Raising a lower bound with batches of operators: 4 electrons in 7 orbitals of borirene

Borirene (C₂H₃B, SMILES B1C=C1, with its heavy atoms numbered from the left). Bond lengths in Å: B–C2, B–C3 1.48; C2–C3 1.35; B–H4 1.15. We keep 4 electrons in 7 localized RHF/cc-pVDZ orbitals, and freeze the other 16. Filled in the mean field: 1 = σ(B–H4), 2 = π(B–C2–C3). Empty: 3 = p(B), 4 = π*(C2–C3), 5 = σ*(B–H4), 6 = outer σ(B–H4), 7 = outer π(B–H4). Outer orbitals lie beyond the valence shells.

Let a_p and b_p remove an up and a down electron from orbital p, and E_pq = a_p†a_q + b_p†b_q. Then H = Σ h_pq E_pq + ½ Σ (pq|rs) (E_pq E_rs − δ_qr E_ps) is defined by these rounded integrals, with h_pq = h_qp and (pq|rs) = (qp|rs) = (rs|pq). Any others are set to zero. That can drop small repulsion integrals, apart from their mean field, which we add to h. With that and the rounding, this H is only a model of the active space. Energies are in millihartree.
h11 = −1731, h22 = −1355, h33 = −1163, h44 = −964, h55 = −865, h66 = −650, h77 = −441, h15 = −40, h16 = 193, h23 = −91, h27 = 16, h37 = −107, h56 = 117
(11|11) = 638, (11|22) = 254, (11|33) = 397, (11|44) = 223, (11|55) = 612, (11|66) = 492, (11|77) = 533, (22|22) = 427, (22|33) = 355, (22|44) = 439, (22|55) = 271, (22|66) = 211, (22|77) = 289, (33|33) = 445, (33|44) = 331, (33|55) = 410, (33|66) = 305, (33|77) = 388, (44|44) = 499, (44|55) = 238, (44|66) = 191, (44|77) = 261, (55|55) = 634, (55|66) = 472, (55|77) = 509, (66|66) = 426, (66|77) = 415, (77|77) = 512
(12|12) = 4, (13|13) = 38, (15|15) = 138, (16|16) = 96, (17|17) = 86, (23|23) = 60, (24|24) = 114, (25|25) = 4, (27|27) = 17, (34|34) = 38, (35|35) = 29, (36|36) = 8, (37|37) = 44, (47|47) = 8, (56|56) = 36, (57|57) = 26, (67|67) = 15
(11|15) = −42, (11|16) = −151, (11|23) = 70, (11|27) = 3, (11|37) = 84, (11|56) = 22, (22|15) = 42, (22|16) = −21, (22|23) = −38, (22|27) = −10, (22|37) = −47, (22|56) = 9, (33|15) = 71, (33|16) = −56, (33|23) = 50, (33|27) = −18, (33|56) = 4, (44|15) = 34, (44|16) = −14, (44|23) = −74, (44|27) = 7, (44|37) = −53, (44|56) = 10, (55|15) = −48, (55|16) = −131, (55|23) = 71, (55|27) = −4, (55|37) = 64, (55|56) = 18, (66|15) = −58, (66|16) = −90, (66|23) = 47, (66|27) = 2, (66|37) = 60, (66|56) = 13, (77|15) = −34, (77|16) = −97, (77|23) = 53, (77|27) = −4, (77|37) = 61, (77|56) = 16
(12|13) = 11, (12|17) = 12, (12|25) = 3, (12|35) = 10, (12|36) = 2, (12|67) = −2, (13|17) = 43, (13|25) = 9, (13|26) = 2, (13|35) = 29, (13|36) = 5, (13|57) = 4, (13|67) = −6, (15|16) = 8, (15|23) = 17, (15|27) = −10, (15|37) = −16, (15|56) = −27, (16|23) = −15, (16|27) = −3, (16|37) = −24, (16|56) = −27, (17|25) = 7, (17|26) = 2, (17|35) = 21, (17|36) = 3, (17|57) = −18, (17|67) = −15, (23|27) = −18, (23|37) = 19, (23|56) = −2, (24|34) = −63, (24|47) = 22, (25|35) = 9, (25|57) = 3, (26|35) = 2, (26|36) = 3, (27|37) = 11, (34|47) = −16, (35|36) = 3, (35|57) = 11, (35|67) = −4, (36|67) = 6

E₀ is the lowest energy of this finite-basis H for 4 electrons with total spin 0. ⟨H⟩ is linear in the moments γ_pq = ⟨E_pq⟩ and Γ(pq|rs) = ⟨E_pq E_rs⟩ − δ_qr γ_ps, the spin-free one- and two-electron reduced density matrices (RDMs). As H is real, we can take the state to be real, with γ_pq = γ_qp and Γ(pq|rs) = Γ(rs|pq) = Γ(qp|sr). Minimizing ⟨H⟩ over all values of the moments that meet a chosen set of necessary conditions is a semidefinite program, and gives a lower bound (the variational 2-RDM method, or bootstrap).

Our operators are the excitations E_pq, the triplet excitations M_pq = √6 b_p†a_q, the singlet pairs S_pq = b_q a_p + b_p a_q, the triplet pairs T_pq = √6 a_q a_p, the hole pairs S† and T†, and c_p = √2 a_p and c†. The square roots only clear fractions. Averaging a state over all directions of its spin leaves γ and Γ unchanged, so we always do so, for trial states too. Then γ and Γ determine the averages of our operators' products.

The N-representability conditions that we impose are:
- Sum rules, two for the number of electrons and one for the total spin: Σ γ_pp = 4, Σ_r Γ(pq|rr) = 3γ_pq and Σ_r Γ(pr|rq) = 0.
- Box bounds: 0 ≤ γ_pp ≤ 2, 0 ≤ Γ(pp|qq) ≤ 4, and any other γ is within ±1 and Γ within ±2.
- ⟨A†A⟩ ≥ 0 for each single operator A above.
- The square O†O has ⟨O†O⟩ ≥ 0 for every real combination O of the operators in a chosen basis, so that their moment matrix ⟨A†B⟩ is positive semidefinite. It has a block for each type of operator, and the constant 1 counts as type E. Complete blocks give the P (S, T), Q (S†, T†) and G (E, M) conditions.

This H is small enough to diagonalize, so we do that first. To make a trial state, we take the main kets of the exact lowest state, and optimize and round their amplitudes. This trial state, which we don't normalize, gives an upper bound. In its kets, pq creates the singlet pair a_p†b_q† + a_q†b_p†, and pp creates a_p†b_p†.
ψ = 200|11 22⟩ − 29|11 44⟩ − 15|22 55⟩ − 11|11 33⟩ − 10|22 66⟩ − 7|22 33⟩ − 7|22 77⟩ − 6|22 37⟩ + 2|11 37⟩ + 2|12 35⟩ + 2|16 23⟩ + 2|44 55⟩ − |15 23⟩ + |15 27⟩ + |22 56⟩ + |37 44⟩ + |44 66⟩
Its energy is U ≈ −4142.587, and its correlation energy, counted from its first ket, is 44. The orbitals hold 1.97, 1.95, 0.01, 0.04, 0.01, 0.01 and 0.00 electrons, each rounded separately. By the gap we mean U minus the lower bound, and by a gain or loss a rise or fall of the lower bound. We also solve with complete blocks beforehand, and use that bound and E₀ to judge our progress and decide when to stop.

We start from 49 operators, and add 25 by a quick search that, after each solve, takes the candidate with the highest estimated gain per operator. That gives this basis:
Complete blocks: S, T†
Block E: E13, E17, E53, E57, E62, E63, E67
Block M: M16, M37, M77
Block S†: S11†, S12†, S13†, S16†
Block T: T14, T15, T16, T23, T24, T27, T34, T37, T46, T47, T56
The bound is then −4236.0.

For a large molecule, one solve for each operator is too slow, so here we add batches of up to 9. A candidate is an operator or small group that would give its block a negative eigenvalue at the minimizer, and its square is that of the lowest eigenvector. In each round we shortlist up to 80 candidates, by cheap estimates that use ψ. Choices are made before rounding, and ties or very near ties are broken arbitrarily. Gains, losses and computed bounds follow from the rounded gaps, so a very small gain or loss shows as zero. Moments, matrix entries, weights and other diagnostics are each rounded from unrounded values, so they can disagree in the last digits, or show as zero when small. Numbers are computed in floating point unless they are called proved. Proved bounds are rounded outwards, and the windows between them come from the printed numbers, as do percentages. By the minimizer we mean the optimal moments, taken near their analytic centre if they aren't unique.

If a square averages to −v at the minimizer, forcing it up to zero should raise the bound by about kv²/2, where k is its stiffness. A new operator often gains more than that, since it allows other squares too. One extra solve gives the stiffness of every square: 1/k = gᵀ(∇²Φ)⁻¹g, where g is the gradient of that average with respect to the independent moments, and Φ = −μ Σ log det is the interior-point solver's barrier, summed over the blocks and scalar inequalities, at the central path's point with μ = gap/200.

Candidates can overlap, if they push the minimizer the same way. With C_ij = g_iᵀ(∇²Φ)⁻¹g_j, the overlap of two is C_ij/√(C_ii C_jj), and a batch's joint estimate is the maximum of w·v − wᵀCw/2 over weights w ≥ 0. We fill batches in several ways: by violation per operator, by estimate per operator, by whatever adds most to the joint estimate per operator, and by estimate within each of the two most promising blocks, if that gives a full batch that is new. To offset the factors √6, we divide the violations in blocks M, T and T† by 3 before comparing them. We then solve again for each batch and keep the best. The gains of single candidates and pairs are shown only for comparison, and the pairs are mostly those with the lowest and highest overlaps.

The dual solution is a certificate: it writes ⟨H⟩ as the bound plus nonnegative terms, such as weighted squares. A term's slack is its value in ψ, so the slacks add up to the gap and show where the bound, or ψ, falls short. In a tight certificate, an operator's square can therefore have a large weight only if the operator nearly annihilates ψ. A certificate's split into squares isn't unique, so squares that we quote in different places can come from different splits.

Round 1. The gap is 93.4.
Terms with most slack, taking at most one from each block: the square of S44 + 0.91 S33 + 0.88 S77 + 0.76 S55 + … with weight 35 has 16; the square of T12† − 0.21 T57† + 0.16 T13† − 0.13 T25† + … with weight 38 has 15; the square of E63 + 0.76 E13 − 0.63 E67 + 0.48 E17 + … with weight 41 has 7.
The off-diagonal moments that lower the minimizer's energy most, relative to ψ, are Γ(23|55) = −0.36 (0.00 in ψ; coefficient 142 in ⟨H⟩, counting every term with this moment), γ23 = 0.15 (0.00 in ψ; coefficient −182 in ⟨H⟩), Γ(15|22) = −0.29 (0.00 in ψ; coefficient 84 in ⟨H⟩) and Γ(22|23) = 0.26 (0.00 in ψ; coefficient −76 in ⟨H⟩).
The candidates in any of the batches:
add | lowest eigenvector of the enlarged matrix | eigenvalue −v | eigenvector's square in ψ | k | kv²/2 | gain
E12 | 0.7 E12 + 0.5 E17 + 0.4 E63 − 0.2 E53 + … | −0.20 | 0.023 | 130 | 2.6 | 10.0
E12, E21 | 0.7 E12 + 0.7 E21 + 0.2 E17 + 0.2 E13 + … | −0.90 | 0.037 | 2.2 | 0.9 | 10.7
E25, E36 | 0.7 E36 + 0.7 E25 − 0.04 E57 − 0.03 E53 + … | −0.50 | 0.003 | 28 | 3.5 | 2.5
E52 | 0.5 E17 + 0.5 E63 − 0.4 E53 + 0.4 E52 + … | −0.43 | 0.32 | 54 | 5.0 | 9.6
E71 | 0.8 E17 + 0.3 E63 + 0.3 E53 + 0.08 E71 + … | −0.011 | 0.023 | 9300 | 0.6 | 1.5
M11, M15, M27 | 0.6 M27 − 0.6 M11 − 0.5 M15 + 0.08 M77 + … | −0.43 | 0.011 | 100 | 9.2 | 16.5
M12, M21 | 0.7 M12 − 0.7 M21 | −2.7 | 0.11 | 0.26 | 0.9 | 0.4
M23, M56, M66 | 0.7 M23 − 0.6 M56 − 0.4 M66 − 0.1 M16 + … | −0.60 | 0.015 | 35 | 6.3 | 7.1
M61 | 0.9 M16 − 0.4 M37 − 0.3 M77 − 0.08 M61 | −0.031 | 0.010 | 2100 | 1.0 | 3.1
S15† | 0.7 S11† − 0.6 S15† − 0.2 S16† | −0.22 | 0.034 | 190 | 4.6 | 9.1
S17† | 0.6 S12† + 0.6 S17† + 0.5 S13† | −0.14 | 0.011 | 290 | 2.8 | 5.0
S22† | 0.7 S11† + 0.7 S22† − 0.03 S16† | −1.7 | 0.08 | 0.58 | 0.8 | 0.4
S23† | 0.8 S11† + 0.6 S23† − 0.2 S16† | −0.26 | 0.045 | 8.5 | 0.3 | 0.7
S25† | 0.7 S12† + 0.6 S25† + 0.5 S13† | −0.11 | 0.021 | 420 | 2.5 | 5.3
S27† | 0.8 S11† + 0.6 S27† − 0.2 S16† | −0.23 | 0.047 | 13 | 0.3 | 0.8
S37† | 0.9 S11† − 0.5 S16† + 0.09 S37† | −0.014 | 0.039 | 5100 | 0.5 | 1.0
S55† | 0.9 S11† − 0.4 S16† + 0.1 S55† | −0.037 | 0.030 | 4800 | 3.3 | 3.0
S66† | 0.9 S11† − 0.5 S16† + 0.09 S66† | −0.033 | 0.044 | 3700 | 2.0 | 2.7
S77† | 0.9 S11† − 0.5 S16† + 0.06 S77† | −0.014 | 0.042 | 8100 | 0.8 | 1.2
T25, T35 | 0.7 T35 + 0.7 T25 | −0.72 | 0.017 | 17 | 4.4 | 5.4
Some pairs of them:
one | other | overlap | gain from both
E12, E21 | M12, M21 | 0.99 | 10.7
M12, M21 | S22† | 1.00 | 0.4
M23, M56, M66 | S27† | 0.08 | 7.7
S27† | S37† | −0.34 | 1.8
The batches:
filled by | candidates | sum of estimates | joint estimate | gain
most violated | S22†; E12, E21; M12, M21; E52; S23†; E25, E36 | 11.4 | 6.2 | 27.4
highest estimates | E52; S15†; S55†; M11, M15, M27; S25†; S17†; E12 | 30.0 | 20 | 36.1
best joint estimate | E52; S15†; S55†; M11, M15, M27; T25, T35; E71 | 27.1 | 26 | 38.5
block M only | M11, M15, M27; M23, M56, M66; M61; M12, M21 | 17.4 | 16 | 30.8
block S† only | S15†; S55†; S25†; S17†; S66†; S22†; S77†; S37†; S27† | 17.6 | 12 | 24.5
We keep E52, E71, M11, M15, M27, S15†, S55†, T25 and T35. To see why E17 and E71 go together, note that E17|22 77⟩ = E71|11 22⟩. These kets have amplitudes −7 and 200 in ψ, so they cancel in E17 + 0.035 E71. Its square averages to 0.0019 in ψ, against 0.0042 for E17 alone. The new certificate has E71 in the square of E17 + 0.37 E63 + 0.34 E13 + 0.08 E71 + …, with weight 120, and its cross terms with E71 supply 19 of the coefficient 86 of Γ(17|17) in ⟨H⟩.

Round 2. The gap is 54.9.
Terms with most slack: the square of S44 + 0.82 S33 + 0.53 S77 + 0.42 S22 + … with weight 51 has 12; the square of T12† + 0.63 T13† + 0.23 T26† + 0.2 T36† + … with weight 20 has 7; the square of M21 with weight 51 has 7.
Off the diagonal, the energy is lowered most by γ23 = 0.10 (0.00 in ψ; coefficient −182 in ⟨H⟩), Γ(24|24) = −0.44 (−0.28 in ψ; coefficient 114 in ⟨H⟩) and Γ(22|23) = 0.19 (0.00 in ψ; coefficient −76 in ⟨H⟩).
The candidates in any of the batches:
add | eigenvector | −v | in ψ | k | kv²/2 | gain
E12 | 0.6 E12 + 0.4 E63 + 0.4 E13 − 0.4 E53 + … | −0.091 | 0.026 | 300 | 1.2 | 5.0
E12, E21 | 0.7 E21 + 0.7 E12 + 0.2 E13 + 0.1 E17 + … | −0.47 | 0.046 | 1.6 | 0.2 | 5.2
E16, E32 | E16 − 0.2 E32 | −0.10 | 0.10 | 400 | 2.0 | 3.7
E23, E65 | 0.7 E65 − 0.7 E23 | −0.25 | 0.010 | 11 | 0.3 | 0.3
M12, M21 | 0.7 M21 − 0.7 M12 | −1.5 | 0.12 | 0.17 | 0.2 | 0.2
M21, M26 | 0.8 M21 − 0.7 M26 | −0.12 | 0.082 | 110 | 0.8 | 2.4
M22, M23 | 0.7 M23 + 0.5 M22 + 0.3 M27 − 0.2 M16 + … | −0.20 | 0.009 | 110 | 2.2 | 4.8
M23 | 0.7 M23 − 0.4 M11 + 0.4 M27 − 0.4 M16 + … | −0.11 | 0.011 | 170 | 1.0 | 2.2
M33 | 0.6 M33 − 0.5 M16 − 0.4 M27 + 0.3 M15 + … | −0.045 | 0.012 | 290 | 0.3 | 0.7
M44 | 0.7 M44 + 0.4 M16 + 0.3 M11 − 0.3 M37 + … | −0.076 | 0.0041 | 240 | 0.7 | 2.4
M51 | 0.8 M15 + 0.4 M16 − 0.3 M77 − 0.07 M51 + … | −0.015 | 0.0036 | 3500 | 0.4 | 1.4
M56 | 0.7 M27 + 0.6 M56 − 0.1 M11 + 0.1 M16 + … | −0.090 | 0.0069 | 94 | 0.4 | 0.6
M61 | 0.9 M16 + 0.3 M27 − 0.2 M37 − 0.09 M61 + … | −0.034 | 0.012 | 1600 | 0.9 | 3.6
S17† | 0.7 S13† + 0.6 S12† + 0.3 S17† | −0.020 | 0.012 | 1800 | 0.4 | 1.0
S22† | 0.7 S11† + 0.7 S22† − 0.04 S16† + 0.04 S55† + … | −1.0 | 0.06 | 0.40 | 0.2 | 0.2
S23† | 0.8 S11† + 0.6 S23† − 0.2 S16† − 0.07 S15† + … | −0.11 | 0.033 | 14 | 0.1 | 0.2
S27† | 0.8 S11† + 0.5 S27† − 0.2 S16† − 0.1 S15† + … | −0.060 | 0.032 | 41 | 0.1 | 0.3
S35† | 0.8 S13† + 0.6 S12† + 0.04 S35† | −0.0033 | 0.014 | 18000 | 0.1 | 0.3
S36† | 0.8 S13† + 0.6 S12† − 0.06 S36† | −0.0077 | 0.019 | 11000 | 0.3 | 0.7
S37† | 0.9 S11† − 0.3 S16† − 0.1 S15† + 0.1 S37† + … | −0.023 | 0.027 | 3000 | 0.8 | 1.5
S66† | 0.9 S11† − 0.4 S16† − 0.1 S15† + 0.09 S66† + … | −0.032 | 0.026 | 4500 | 2.3 | 2.9
S77† | 0.9 S11† − 0.4 S16† − 0.2 S15† + 0.05 S77† + … | −0.0094 | 0.024 | 12000 | 0.5 | 0.9
T12 | T35 + 0.2 T25 − 0.09 T12 | −0.037 | 0.039 | 320 | 0.2 | 0.5
T13 | 0.7 T13 − 0.5 T25 − 0.5 T35 | −0.20 | 0.028 | 56 | 1.1 | 1.7
T26 | 0.7 T26 − 0.6 T35 + 0.4 T25 | −0.41 | 0.011 | 5.1 | 0.4 | 0.9
T36 | 0.7 T36 − 0.7 T25 − 0.05 T35 | −0.53 | 0.017 | 2.7 | 0.4 | 0.6
Some pairs of them:
one | other | overlap | gain from both
E12, E21 | M12, M21 | 1.00 | 5.2
E12, E21 | S17† | 0.11 | 5.8
M12, M21 | S22† | 1.00 | 0.2
M33 | S23† | −0.45 | 2.0
The batches:
filled by | candidates | sum of estimates | joint estimate | gain
most violated | S22†; M12, M21; E12, E21; T36; T26; E23, E65 | 1.7 | 1.2 | 6.5
highest estimates | S66†; E12; T13; M22, M23; E16, E32; M61; S37† | 10.5 | 8.2 | 18.1
best joint estimate | S66†; E12; E16, E32; T12; M33; M23; S37†; M51 | 8.2 | 10 | 19.5
block M only | M22, M23; M61; M44; M51; M21, M26; M56; M33 | 5.7 | 4.9 | 15.5
block S† only | S66†; S37†; S77†; S17†; S36†; S22†; S35†; S23†; S27† | 4.8 | 3.4 | 12.0
We keep E12, E16, E32, M23, M33, M51, S37†, S66† and T12.

Round 3. The gap is 35.4.
Slack in each block or other part of the certificate, leaving out any that rounds to zero: single operators 5.6, E 7.6, M 1.4, S 13.5, S† 3.3, T 1.5, T† 2.5.
Terms with most slack: the square of S33 + 0.74 S77 + 0.71 S44 + 0.4 S66 + … with weight 61 has 6; the square of M21 with weight 38 has 5; the square of E17 + 0.26 E53 − 0.24 E67 + 0.22 E63 + … with weight 163 has 3.2.
Off the diagonal, the energy is lowered most by γ23 = 0.09 (0.00 in ψ; coefficient −182 in ⟨H⟩), Γ(22|23) = 0.14 (0.00 in ψ; coefficient −76 in ⟨H⟩), Γ(23|23) = −0.26 (−0.11 in ψ; coefficient 60 in ⟨H⟩) and Γ(24|24) = −0.36 (−0.28 in ψ; coefficient 114 in ⟨H⟩).
The candidates in any of the batches:
add | eigenvector | −v | in ψ | k | kv²/2 | gain
E15 | 0.8 E15 − 0.5 E16 + 0.2 E32 | −0.033 | 0.050 | 980 | 0.5 | 1.1
E21 | 0.7 E21 + 0.6 E12 + 0.2 E13 + 0.1 E17 + … | −0.35 | 0.044 | 2.3 | 0.1 | 1.5
E22 | E16 − 0.1 E32 + 0.03 E22 | −0.0025 | 0.019 | 19000 | 0.1 | 0.2
E23 | 0.8 E16 − 0.6 E23 − 0.2 E32 | −0.034 | 0.028 | 350 | 0.2 | 0.9
E23, E65 | 0.7 E65 − 0.7 E23 + 0.1 E16 − 0.1 E32 | −0.25 | 0.021 | 13 | 0.4 | 1.5
E31 | 0.7 E17 + 0.5 E63 + 0.4 E13 + 0.06 E31 + … | −0.0068 | 0.017 | 2200 | 0.1 | 0.7
E33 | 0.9 E16 − 0.4 E33 − 0.07 E32 | −0.028 | 0.013 | 1300 | 0.5 | 1.5
E56 | 0.8 E56 + 0.6 E16 − 0.2 E32 | −0.033 | 0.048 | 180 | 0.1 | 0.5
E61 | E16 − 0.1 E32 + 0.09 E61 | −0.017 | 0.015 | 15000 | 2.2 | 2.3
E76 | 0.8 E67 − 0.4 E76 + 0.3 E13 + 0.2 E63 + … | −0.0047 | 0.013 | 6700 | 0.1 | 0.3
M12, M21 | 0.7 M21 − 0.7 M12 | −1.1 | 0.12 | 0.24 | 0.1 | 0.1
M13, M21 | 0.8 M21 − 0.6 M13 | −0.30 | 0.090 | 16 | 0.7 | 1.1
M22 | 0.7 M22 + 0.7 M23 + 0.2 M77 − 0.2 M16 + … | −0.077 | 0.010 | 210 | 0.6 | 1.3
M32 | 0.8 M23 − 0.3 M16 + 0.3 M15 − 0.1 M32 + … | −0.048 | 0.035 | 370 | 0.4 | 1.1
M44 | 0.8 M44 + 0.3 M16 + 0.3 M11 − 0.3 M33 + … | −0.068 | 0.0031 | 250 | 0.6 | 1.0
M61 | 0.9 M16 − 0.3 M33 + 0.2 M11 − 0.08 M61 + … | −0.029 | 0.0089 | 1800 | 0.8 | 2.0
M65 | 0.7 M65 − 0.6 M23 − 0.4 M27 + 0.1 M11 + … | −0.23 | 0.022 | 9.3 | 0.2 | 0.5
M66 | 0.8 M66 + 0.4 M27 − 0.4 M23 + 0.3 M33 + … | −0.052 | 0.0052 | 300 | 0.4 | 1.2
M72 | 0.7 M77 − 0.4 M16 + 0.4 M33 − 0.04 M72 + … | −0.0064 | 0.014 | 3200 | 0.1 | 0.4
S22† | 0.7 S11† + 0.7 S22† + 0.04 S66† + 0.04 S55† + … | −0.66 | 0.057 | 0.57 | 0.1 | 0.1
S23† | 0.7 S11† + 0.7 S23† + 0.08 S37† − 0.06 S16† + … | −0.21 | 0.030 | 41 | 0.9 | 1.2
S27† | 0.8 S11† + 0.6 S27† − 0.1 S16† + 0.08 S37† + … | −0.10 | 0.030 | 90 | 0.5 | 0.9
S33† | 0.9 S11† − 0.3 S16† − 0.1 S15† + 0.03 S33† + … | −0.0037 | 0.014 | 4200 | <0.1 | 0.1
S77† | 0.9 S11† − 0.3 S16† − 0.1 S15† + 0.05 S77† + … | −0.010 | 0.016 | 11000 | 0.6 | 1.0
T36 | 0.7 T36 − 0.7 T25 − 0.07 T35 + 0.04 T12 | −0.51 | 0.021 | 3.1 | 0.4 | 1.1
Some pairs of them:
one | other | overlap | gain from both
E21 | S22† | 1.00 | 1.5
E21 | S33† | −0.80 | 2.8
M12, M21 | S22† | 1.00 | 0.1
M65 | S33† | 0.05 | 0.6
The batches:
filled by | candidates | sum of estimates | joint estimate | gain
most violated | S22†; E21; S23†; M12, M21; T36; E23, E65; S27† | 2.5 | 1.5 | 5.9
highest estimates | E61; S23†; M61; S77†; M22; M44; E15; E33; M32 | 7.1 | 6.0 | 10.7
best joint estimate | E61; S23†; M22; S33†; E15; S22†; E23; E33; T36 | 5.4 | 8.2 | 12.5
block E only | E61; E15; E33; E23; E21; E56; E76; E22; E31 | 3.9 | 3.8 | 9.7
block M only | M61; M22; M44; M32; M66; M13, M21; M65; M72 | 3.8 | 3.1 | 8.0
We keep E15, E23, E33, E61, M22, S22†, S23†, S33† and T36. Note that E16|22 66⟩ = E61|11 22⟩. These kets have amplitudes −10 and 200 in ψ, so they cancel in E16 + 0.05 E61. Its square averages to 0.00085 in ψ, against 0.0057 for E16 alone. The new certificate has E61 in the square of E16 − 0.25 E15 − 0.11 E33 + 0.07 E61 + …, with weight 307, and its cross terms with E61 supply 40 of the coefficient 96 of Γ(16|16) in ⟨H⟩.

Round 4. The gap is 22.87.
The candidates in any of the batches:
add | eigenvector | −v | in ψ | k | kv²/2 | gain
E21 | 0.8 E17 + 0.6 E21 + 0.06 E53 + 0.06 E63 + … | −0.037 | 0.023 | 410 | 0.28 | 0.70
E25, E75 | 0.7 E25 + 0.7 E75 − 0.09 E57 + 0.05 E71 + … | −0.095 | 0.0083 | 180 | 0.81 | 1.67
E26, E76 | 0.7 E26 − 0.7 E76 + 0.03 E63 + … | −0.10 | 0.003 | 190 | 1.0 | 1.16
E27, E55 | 0.7 E27 − 0.7 E55 − 0.08 E15 + 0.04 E16 + … | −0.087 | 0.013 | 160 | 0.61 | 0.88
E27, E66 | 0.7 E66 + 0.6 E27 − 0.3 E23 − 0.08 E15 + … | −0.11 | 0.009 | 220 | 1.3 | 2.20
E51 | 0.7 E15 + 0.7 E23 + 0.1 E32 + 0.1 E51 + … | −0.025 | 0.014 | 3000 | 0.94 | 0.92
E66 | 0.7 E23 − 0.7 E66 + 0.1 E15 + 0.1 E32 + … | −0.044 | 0.012 | 980 | 0.95 | 1.06
E72 | 0.9 E15 + 0.4 E16 + 0.3 E23 − 0.1 E72 + … | −0.023 | 0.037 | 2200 | 0.58 | 0.98
M32 | 0.8 M23 + 0.4 M22 + 0.2 M15 − 0.08 M32 + … | −0.024 | 0.010 | 1400 | 0.40 | 0.82
M55 | 0.7 M55 − 0.7 M27 + 0.06 M33 + 0.04 M11 + … | −0.087 | 0.0016 | 180 | 0.68 | 1.52
M66 | 0.7 M66 + 0.6 M27 − 0.2 M23 + 0.07 M37 + … | −0.093 | 0.0026 | 230 | 1.0 | 1.60
M72 | 0.5 M33 − 0.5 M22 − 0.5 M23 − 0.03 M72 + … | −0.0048 | 0.012 | 920 | 0.01 | 0.06
S17† | 0.8 S13† + 0.6 S12† + 0.2 S17† | −0.0012 | 0.014 | 2700 | <0.01 | 0.01
S27† | 0.8 S11† + 0.6 S27† − 0.1 S16† + 0.07 S37† + … | −0.075 | 0.023 | 110 | 0.31 | 0.69
S44† | 0.9 S22† − 0.3 S23† + 0.2 S44† + 0.09 S33† + … | −0.10 | 0.016 | 1400 | 7.0 | 6.65
S77† | 0.9 S11† − 0.3 S16† + 0.2 S22† + 0.05 S77† + … | −0.011 | 0.013 | 11000 | 0.67 | 1.02
T26 | 0.7 T26 − 0.6 T25 − 0.4 T36 + 0.03 T35 + … | −0.15 | 0.022 | 13 | 0.15 | 1.15
T57 | 0.7 T57 + 0.7 T25 − 0.07 T35 − 0.06 T36 + … | −0.21 | 0.025 | 47 | 1.0 | 3.34
T67 | 0.7 T67 − 0.7 T25 − 0.05 T35 − 0.03 T36 + … | −0.16 | 0.017 | 13 | 0.17 | 0.41
Some pairs of them:
one | other | overlap | gain from both
E21 | S27† | 0.98 | 0.74
E27, E55 | T57 | 0.98 | 3.43
M32 | T26 | 0.00 | 1.97
M72 | S44† | −0.25 | 6.75
The batches:
filled by | candidates | sum of estimates | joint estimate | gain
most violated | S44†; S27†; T57; E27, E66; T67; T26; E26, E76 | 10.93 | 9.1 | 11.28
highest estimates | S44†; T57; M66; E66; E51; S77†; M55; E72; M32 | 13.22 | 12 | 15.09
best joint estimate | S44†; T57; E51; E66; M72; E72; S77†; S17†; E21 | 11.43 | 13 | 14.59
block E only | E66; E51; E72; E26, E76; E25, E75; E27, E55 | 4.89 | 3.4 | 6.82
We keep E51, E66, E72, M32, M55, M66, S44†, S77† and T57. Note that E15|22 55⟩ = E51|11 22⟩. These kets have amplitudes −15 and 200 in ψ, so they cancel in E15 + 0.075 E51. Its square averages to 0.0011 in ψ, against 0.012 for E15 alone. The new certificate has E51 in the square of E15 + 0.09 E33 − 0.08 E66 + 0.08 E51 + …, with weight 291, and its cross terms with E51 supply 46 of the coefficient 138 of Γ(15|15) in ⟨H⟩.

Round 5. The gap is 7.78.
Slack by part: single operators 0.1, E 2.1, M 0.8, S 2.9, S† 1.2, T 0.6, T† 0.1.
The candidates in any of the batches:
add | eigenvector | −v | in ψ | k | kv²/2 | gain
E21 | 0.8 E17 + 0.5 E21 + 0.1 E63 + 0.1 E67 + … | −0.020 | 0.016 | 870 | 0.17 | 0.43
E25, E36 | 0.7 E25 + 0.7 E36 − 0.03 E63 − 0.03 E67 + … | −0.10 | 0.003 | 36 | 0.18 | 0.39
E25, E76 | 0.7 E25 − 0.7 E76 + 0.08 E67 + 0.08 E63 + … | −0.033 | 0.0025 | 69 | 0.04 | 0.21
E27 | 0.7 E27 − 0.6 E15 + 0.2 E16 − 0.2 E23 + … | −0.013 | 0.0024 | 2400 | 0.20 | 0.47
E31 | 0.8 E17 + 0.3 E13 + 0.3 E67 + 0.05 E31 + … | −0.0032 | 0.0047 | 40000 | 0.20 | 0.32
E36 | 0.6 E36 − 0.5 E63 + 0.4 E12 − 0.3 E67 + … | −0.0035 | 0.0089 | 15000 | 0.09 | 0.16
E37 | 0.7 E16 − 0.5 E37 + 0.4 E15 + 0.2 E23 + … | −0.0069 | 0.0023 | 4100 | 0.10 | 0.21
E44 | 0.8 E15 − 0.4 E16 − 0.4 E44 + 0.2 E33 + … | −0.022 | 0.015 | 1100 | 0.27 | 0.59
E56 | 0.7 E23 − 0.7 E56 + 0.05 E32 − 0.04 E66 + … | −0.10 | 0.004 | 36 | 0.18 | 0.15
E65 | 0.7 E23 − 0.6 E65 − 0.2 E66 + 0.2 E15 + … | −0.013 | 0.011 | 1500 | 0.13 | 0.28
E77 | 0.6 E16 + 0.6 E15 − 0.5 E77 + 0.07 E23 + … | −0.0059 | 0.0023 | 9000 | 0.16 | 0.47
M56 | 0.7 M56 − 0.6 M23 − 0.3 M22 + 0.3 M27 + … | −0.11 | 0.009 | 62 | 0.38 | 0.39
M61 | 0.8 M16 + 0.4 M15 + 0.3 M11 − 0.05 M61 + … | −0.0086 | 0.0017 | 7600 | 0.28 | 0.64
S27† | 0.8 S11† + 0.6 S27† − 0.1 S16† + 0.06 S37† + … | −0.046 | 0.018 | 210 | 0.22 | 0.55
T13 | 0.8 T13 + 0.5 T25 − 0.4 T57 − 0.1 T36 + … | −0.015 | 0.011 | 1700 | 0.19 | 0.24
T17 | 0.8 T17 − 0.5 T57 + 0.4 T36 + 0.1 T35 + … | −0.017 | 0.0007 | 1400 | 0.20 | 0.65
T26 | 0.7 T26 − 0.6 T35 − 0.3 T25 − 0.2 T57 + … | −0.23 | 0.012 | 14 | 0.37 | 0.35
T45 | 0.7 T45 + 0.7 T46 + 0.1 T14 | −0.10 | 0.002 | 26 | 0.13 | 0.26
Some pairs of them:
one | other | overlap | gain from both
E25, E36 | E56 | 1.00 | 0.42
E25, E36 | T13 | −0.10 | 0.66
E25, E76 | E56 | −0.50 | 0.42
M56 | T26 | 0.99 | 0.41
The batches:
filled by | candidates | sum of estimates | joint estimate | gain
most violated | E56; T26; E25, E36; S27†; M56; T45; E44; E21 | 1.90 | 1.1 | 1.98
highest estimates | T26; M56; M61; E44; S27†; E27; T17; E31; T13 | 2.31 | 2.1 | 4.25
best joint estimate | T26; E44; E31; T13; S27†; E27; E25, E76; M61 | 1.77 | 2.3 | 3.56
block E only | E44; E27; E31; E56; E21; E77; E65; E37; E36 | 1.50 | 1.3 | 3.08
We keep E27, E31, E44, M56, M61, S27†, T13, T17 and T26. Note that E17|22 37⟩ = E31|11 22⟩. These kets have amplitudes −6 and 200 in ψ, so they cancel in E17 + 0.03 E31. Its square averages to 0.0024 in ψ, against 0.0042 for E17 alone. The new certificate has E31 in the square of E17 + 0.24 E13 + 0.17 E67 + 0.04 E31 + …, with weight 446, and its cross terms with E31 supply 35 of the coefficient 86 of Γ(13|17) in ⟨H⟩.

Round 6. The gap is 3.53.
Terms with most slack: the square of S22† + 0.3 S11† − 0.23 S23† + 0.15 S44† + … with weight 87 has 0.6; the square of S27 + 0.85 S23 − 0.7 S44 − 0.64 S77 + … with weight 17 has 0.30.
The candidates in any of the batches:
add | eigenvector | −v | in ψ | k | kv²/2 | gain
1 | 0.6 E23 − 0.5 E27 − 0.5 E16 + 0.03 + … | −0.00088 | 0.0017 | 55000 | 0.02 | 0.06
E11 | 0.6 E23 − 0.5 E16 − 0.5 E27 + 0.017 E11 + … | −0.0011 | 0.0019 | 44000 | 0.03 | 0.08
E22 | 0.6 E23 − 0.6 E27 − 0.4 E16 + 0.014 E22 + … | −0.00076 | 0.0015 | 64000 | 0.02 | 0.06
E25 | 0.7 E25 + 0.6 E17 + 0.4 E13 + 0.06 E63 + … | −0.0027 | 0.0012 | 15000 | 0.05 | 0.26
E26 | 0.9 E17 + 0.3 E13 + 0.2 E26 − 0.09 E12 + … | −0.00028 | 0.00065 | 140000 | 0.01 | 0.04
E37 | 0.9 E16 + 0.3 E37 + 0.1 E66 − 0.1 E27 + … | −0.00052 | 0.0012 | 110000 | 0.01 | 0.03
E56 | 0.7 E23 − 0.5 E27 − 0.3 E56 − 0.3 E16 + … | −0.00089 | 0.0017 | 28000 | 0.01 | 0.04
E65 | 0.7 E27 − 0.7 E65 − 0.08 E66 + 0.05 E33 + … | −0.033 | 0.0056 | 14 | 0.01 | 0.04
E77 | 0.9 E16 − 0.2 E77 − 0.1 E23 − 0.09 E15 + … | −0.00042 | 0.0010 | 160000 | 0.01 | 0.06
M26, M75 | 0.8 M26 + 0.6 M75 | −0.019 | 0.012 | 15 | <0.01 | 0.00
M65 | 0.7 M27 − 0.6 M65 − 0.3 M56 + 0.2 M33 + … | −0.026 | 0.0062 | 20 | 0.01 | 0.07
M72 | 0.6 M22 + 0.6 M23 − 0.3 M77 + 0.016 M72 + … | −0.0014 | 0.0036 | 23000 | 0.02 | 0.05
S56† | S11† + 0.1 S22† − 0.1 S16† − 0.018 S56† + … | −0.00061 | 0.0028 | 140000 | 0.03 | 0.05
T45 | 0.7 T45 + 0.7 T46 + 0.03 T14 | −0.0058 | 0.00050 | 670 | 0.01 | 0.01
T67 | 0.7 T67 + 0.6 T25 − 0.1 T36 + 0.1 T13 + … | −0.070 | 0.012 | 3.6 | 0.01 | 0.16
Some pairs of them:
one | other | overlap | gain from both
E25 | E26 | −0.31 | 0.34
E65 | M26, M75 | 1.00 | 0.04
E65 | T67 | 1.00 | 0.22
S56† | T45 | 0.19 | 0.06
The batches:
filled by | candidates | sum of estimates | joint estimate | gain
most violated | E65; T67; M65; M26, M75; E25; T45; E11; E56 | 0.13 | 0.11 | 0.63
highest estimates | E25; E11; S56†; M72; 1; E22; E37; E77; T45 | 0.20 | 0.16 | 1.35
best joint estimate | E25; S56†; E26; M72; E77; E11; E37; E56; T67 | 0.18 | 0.20 | 0.72
block E only | E25; E11; 1; E22; E37; E77; E56; E65; E26 | 0.17 | 0.15 | 1.36
We keep the constant, E11, E22, E25, E26, E37, E56, E65 and E77.

With 54 operators added, the bound is −4144.761 and the gap is 2.174. We stop here, because little is left to gain in this way.

To judge what completing one block would gain, we can add up kv²/2 over the negative eigenvectors that it would have at the last minimizer:
block | lowest eigenvalue | Σ kv²/2 | gain
E | −0.0031 | 0.10 | 0.175
M | −0.0060 | 0.25 | 0.405
S† | −0.00058 | 0.016 | 0.037
T | −0.0034 | 0.030 | 0.042
Completing every block, which gives all of P, Q and G, would leave a gap of 1.680. Adding the T1 and T2 conditions as well, ⟨O†O + OO†⟩ ≥ 0 for every cubic O, would leave 0.685.

The sum-of-squares certificate for the conditions that we chose, rounded to rational numbers and verified in exact arithmetic, proves E₀ ≥ −4144.762. These are some of its main squares:
weight | operator | slack
373 | E15 + 0.11 E33 − 0.11 E27 − 0.19 + … | 0.06
151 | S44 − 0.21 S23 + 0.15 S22 + 0.08 S27 + … | 0.07
133 | E23 − 0.68 E27 − 0.54 E44 + 1.03 + … | 0.16
97 | S11† + 0.07 S55† + 0.07 S27† + 0.05 S66† + … | 0.22
46 | E22 + 0.97 E44 − 0.86 E37 − 1.94 + … | 0.05
39 | S22† + 0.15 S44† − 0.09 S23† + 0.06 S33† + … | 0.11
Since E15 takes an electron from the nearly empty σ*(B–H4), it nearly annihilates ψ, and its square averages to only 0.012 there.

With the trial state, we have proved −4144.762 ≤ E₀ ≤ −4142.587, a window of 2.175, or 4.9% of ψ's correlation energy. Our earlier diagonalization gave E₀ ≈ −4143.266, so the lower bound is off by 1.496 and the upper by 0.679.